Kambe's coupling scheme for a Heisenberg magnet on a graph of six sites and ten bonds

Site i has spin sᵢ and spin vector Sᵢ (ħ = 1). Find the lowest eigenvalue E₀, and the fields h at which the magnetization jumps when −hΣᵢ Sᵢᶻ is added, for
  (a) H = S₁·S₂ + 3S₁·S₅ + 3S₁·S₆ + 3S₂·S₅ + 3S₂·S₆ + 3S₃·S₅ + 3S₃·S₆ + 3S₄·S₅ + 3S₄·S₆ + S₅·S₆, with spin 1/2 on sites 1, 2, 5 and 6; 1 on sites 3 and 4
  (b) H = 4S₁·S₂ + 2S₁·S₅ + 2S₁·S₆ + 2S₂·S₅ + 2S₂·S₆ + 2S₃·S₅ + 2S₃·S₆ + 2S₄·S₅ + 2S₄·S₆ − S₅·S₆, with all spins 1/2
  (c) H = 5S₁·S₂ + 2S₁·S₅ + 2S₁·S₆ + 2S₂·S₅ + 2S₂·S₆ + 2S₃·S₅ + 2S₃·S₆ + 2S₄·S₅ + 2S₄·S₆ + 2S₅·S₆, with spin 1 on sites 1, 2, 5 and 6; 1/2 on sites 3 and 4
  (d) H = 4S₁·S₂ + 3S₁·S₅ + 3S₁·S₆ + 3S₂·S₅ + 3S₂·S₆ + 3S₃·S₅ + 3S₃·S₆ + 3S₄·S₅ + 3S₄·S₆ + 4S₅·S₆, with all spins 1/2

(a) Let A = S₁ + S₂, B = S₃ + S₄, C = A + B, D = S₅ + S₆, S = C + D. Then
  H = S₁·S₂ + S₅·S₆ + 3C·D = (1/2)A² − (3/2)C² − D² + (3/2)S² − 3/2.
These squares commute, a group of spin p has the square p(p + 1), and only the triangle rule ties their spins. For each spin of each group, keep the least sum of the terms within it, with the spins of its two parts that reach it:
  For A, spin 0 gives 0; 1 gives 1
  For B, spin 0 gives 0; 1 gives 0; 2 gives 0
  For C, spin 0 from (0, 0) gives 0; 1 from (0, 1) gives −3; 2 from (0, 2) gives −9; 3 from (1, 2) gives 1 − 18 = −17
  For D, spin 0 gives 0; 1 gives −2
  For S, spin 0 from (1, 1) gives −3 − 2 = −5; 1 from (2, 1) gives −9 − 2 + 3 = −8; 2 from (3, 1) gives −17 − 2 + 9 = −10; 3 from (3, 1) gives −17 − 2 + 18 = −1; 4 from (3, 1) gives −17 − 2 + 30 = 11

So E₀ = −10 − 3/2 = −23/2, at total spin 2. Minimizing each square separately would give −43/2, 87% too low. The slopes of the lower convex hull of the last line are the fields: the magnetization jumps to 3 at h = 9 and to 4 at h = 12.

(b) With the same groups,
  H = 4S₁·S₂ − S₅·S₆ + 2C·D = 2A² − C² − (3/2)D² + S² − 9/4.
The least partial sums are
  For A, spin 0 gives 0; 1 gives 4
  For B, spin 0 gives 0; 1 gives 0
  For C, spin 0 from (0, 0) gives 0; 1 from (0, 1) gives −2; 2 from (1, 1) gives 4 − 6 = −2
  For D, spin 0 gives 0; 1 gives −3
  For S, spin 0 from (1, 1) gives −2 − 3 = −5; 1 from (1, 1) gives −2 − 3 + 2 = −3; 2 from (1, 1) gives −2 − 3 + 6 = 1; 3 from (2, 1) gives −2 − 3 + 12 = 7

So E₀ = −5 − 9/4 = −29/4, at total spin 0. Minimizing each square separately would give −45/4, 55% too low. The magnetization jumps to 1 at h = 2, to 2 at h = 4 and to 3 at h = 6.

(c) With the same groups,
  H = 5S₁·S₂ + 2S₅·S₆ + 2C·D = (5/2)A² − C² + S² − 14.
The least partial sums are
  For A, spin 0 gives 0; 1 gives 5; 2 gives 15
  For B, spin 0 gives 0; 1 gives 0
  For C, spin 0 from (0, 0) gives 0; 1 from (0, 1) gives −2; 2 from (1, 1) gives 5 − 6 = −1; 3 from (2, 1) gives 15 − 12 = 3
  For D, spin 0 gives 0; 1 gives 0; 2 gives 0
  For S, spin 0 from (1, 1) gives −2; 1 from (1, 0) gives −2 + 2 = 0; 2 from (1, 1) gives −2 + 6 = 4; 3 from (1, 2) gives −2 + 12 = 10; 4 from (2, 2) gives −1 + 20 = 19; 5 from (3, 2) gives 3 + 30 = 33

So E₀ = −2 − 14 = −16, at total spin 0. Minimizing each square separately would give −26, 63% too low. The magnetization jumps to 1 at h = 2, to 2 at h = 4, to 3 at h = 6, to 4 at h = 9 and to 5 at h = 14.

(d) With the same groups,
  H = 4S₁·S₂ + 4S₅·S₆ + 3C·D = 2A² − (3/2)C² + (1/2)D² + (3/2)S² − 6.
The least partial sums are
  For A, spin 0 gives 0; 1 gives 4
  For B, spin 0 gives 0; 1 gives 0
  For C, spin 0 from (0, 0) gives 0; 1 from (0, 1) gives −3; 2 from (1, 1) gives 4 − 9 = −5
  For D, spin 0 gives 0; 1 gives 1
  For S, spin 0 from (1, 1) gives −3 + 1 = −2; 1 from (2, 1) gives −5 + 1 + 3 = −1; 2 from (2, 0) gives −5 + 9 = 4; 3 from (2, 1) gives −5 + 1 + 18 = 14

So E₀ = −2 − 6 = −8, at total spin 0. Minimizing each square separately would give −15, 88% too low. The magnetization jumps to 1 at h = 1, to 2 at h = 5 and to 3 at h = 10.